Quantum bond vibrations in a C₂₀H₁₄ skeleton with one five-membered ring, one six-membered ring, one seven-membered ring and one eight-membered ring

In a Su–Schrieffer–Heeger model without Coulomb terms, 20 π electrons in all, each of spin ½, move on 20 carbon atoms, bonded along 1–2–3–4–5–6–7–8–1, 5–12–13–14–15–16–17–11–12, 6–9–10–11, 15–20–19–18–16. The one-electron matrix h has −t on each of the 23 bonds, and each t is the coordinate of its own untruncated oscillator, with the potential (t − 1)²/κ and the quantum ω. In units of an unstrained bond's hopping, κ = 1 and ω = 0.1. Enclose the ground energy E, counted from the free oscillators' zero-point energy.

Bounds are rounded outwards (lower ones down, upper ones up), and both terms of a bond's energy are rounded so as to lower it. The tables' gaps come from the printed numbers.

At t = 1, det(x + h) = (x − 1)(x¹⁹ + x¹⁸ − 22x¹⁷ − 22x¹⁶ + 199x¹⁵ + 197x¹⁴ − 961x¹³ − 931x¹² + 2688x¹¹ + 2514x¹⁰ − 4402x⁹ − 3904x⁸ + 4033x⁷ + 3299x⁶ − 1824x⁵ − 1306x⁴ + 306x³ + 168x² − 13x − 1). The occupied Hückel levels are −2.459, −2.210, −1.830, −1.598, −1.476, −1.357, −1.000, −0.899, −0.468, −0.117, which before rounding give −26.830. A Lewis structure that doubles 1–2, 3–4, 5–12, 6–9, 7–8, 10–11, 13–14, 15–20, 16–17, 18–19, at t = 2, gives E ≤ −10·3 = −30.

At any geometry the electrons' energy is at least −tr|X|, with X = h − μ, and tr|X| ≤ tr(A + XA⁻¹X)/2 for every matrix A > 0. That is quadratic in the t's, so H lies above a set of softened harmonic oscillators. For μ = 0 and a diagonal A, each atom adds −A/2. A bond gains −ct², with c the mean of 1/A on its two atoms, and its ground energy is −c/(1 − κc) + (ω/2)(√(1 − κc) − 1).
A = 2.5, as in McClelland's bound, gives E ≥ −20·1.25 − 23(0.6667 + 0.0113) = −40.594. Better, take A = 2.4 on the 14 atoms with two bonds and 2.8 on the six atoms with three bonds:
nine bonds of type 2–2: c = 5/12, 1 − κc = 7/12, energy −0.7143 − 0.0119
ten bonds of type 2–3: c = 65/168, 1 − κc = 103/168, energy −0.6311 − 0.0109
four bonds of type 3–3: c = 5/14, 1 − κc = 9/14, energy −0.5556 − 0.01
So E ≥ −(14·2.4 + 6·2.8)/2 − 9·0.7262 − 10·0.642 − 4·0.5656 = −40.4182.

From above, relaxing the bonds to t = 1 + κp, with p the bond order, moves the levels to −3.82, −3.44, −2.92, −2.57, −2.36, −2.21, −1.68, −1.40, −0.86, −0.62, at an elastic cost of 8.567. From the unrounded levels, that determinant gives E ≤ −35.211, and mixing in states with one phonon and one electron–hole pair gives E ≤ −35.306 (30 ms). The unrounded levels' HOMO–LUMO gap goes from 0.166 to 1.058. The tables give upper minus lower bound relative to the upper bound's gain over Hückel, here 8.476. The choice A = |X|, with μ at the Fermi level, makes the inequality exact at one geometry. At the relaxed one its diagonal is 2.11, 2.11, 2.12, 2.10, 2.35, 2.38, 2.09, 2.13, 2.16, 2.11, 2.44, 2.39, 2.11, 2.12, 2.38, 2.42, 1.99, 2.06, 2.16, 2.04. The first two rows are worked above, and each later bound is a separate certificate with a full matrix A.
A | E ≥ | gap
a number | −40.594 | 62%
by number of bonds | −40.4182 | 60%
|X| with every t ≈ 1.58 | no bound: the oscillators are unstable | undefined
|X| at the relaxed geometry | −35.711 | 4.8%
optimized (60 ms) | −35.694 | 4.6%

At the relaxed geometry the comparison potential touches the true one and is convex, so for classical nuclei that geometry is the global minimum (to 10⁻⁶ in energy). The optimized A leaves frequencies of 0.23 to 0.80 times ω. Against the determinant it loses 0.483, 2.9% of that in the potential's minimum and 97.1% in zero-point energy, while the phonon admixture gains 0.095. Uncertified:
bonds | Hückel p | relaxed t | mean t in the lower bound
1–2 | 0.79 | 1.89 | 1.83
1–8, 2–3 | 0.45 | 1.32 | 1.38
3–4, 7–8 | 0.81 | 1.90 | 1.84
4–5, 6–7 | 0.39 | 1.30 | 1.35
5–6 | 0.56 | 1.63 | 1.58
5–12 | 0.58 | 1.59 | 1.57
6–9 | 0.60 | 1.60 | 1.58
9–10 | 0.68 | 1.70 | 1.70
10–11 | 0.57 | 1.58 | 1.55
11–12 | 0.46 | 1.52 | 1.50
11–17 | 0.56 | 1.49 | 1.52
12–13 | 0.52 | 1.45 | 1.47
13–14 | 0.74 | 1.81 | 1.77
14–15 | 0.52 | 1.46 | 1.47
15–16 | 0.42 | 1.35 | 1.37
15–20 | 0.63 | 1.72 | 1.68
16–17 | 0.62 | 1.72 | 1.67
16–18 | 0.55 | 1.48 | 1.50
18–19 | 0.69 | 1.77 | 1.73
19–20 | 0.61 | 1.53 | 1.56

one change | range of relaxed t | E ≥, relaxed A | E ≥, optimized A | E ≤ | gap
ω = 0.03 | as above | −35.362 | −35.360 | −35.241 | 1.4%
ω = 0.3 | as above | −36.708 | −36.586 | −35.469 | 13%
ω = 0.5 | as above | −37.706 | −37.404 | −35.606 | 20%
ω = 1 | as above | −40.200 | −39.245 | −35.879 | 37%
κ = 0.1 | 1.04 to 1.08 | −27.745 | −27.741 | −27.665 | 9.1%
κ = 0.2 | 1.07 to 1.17 | −28.643 | −28.635 | −28.504 | 7.8%
κ = 0.3 | 1.11 to 1.25 | −29.533 | −29.522 | −29.345 | 7.0%
κ = 1.2 | 1.34 to 2.09 | −37.486 | −37.467 | −37.036 | 4.2%
κ = 1.5 | 1.40 to 2.38 | unstable | −40.145 | −39.660 | 3.8%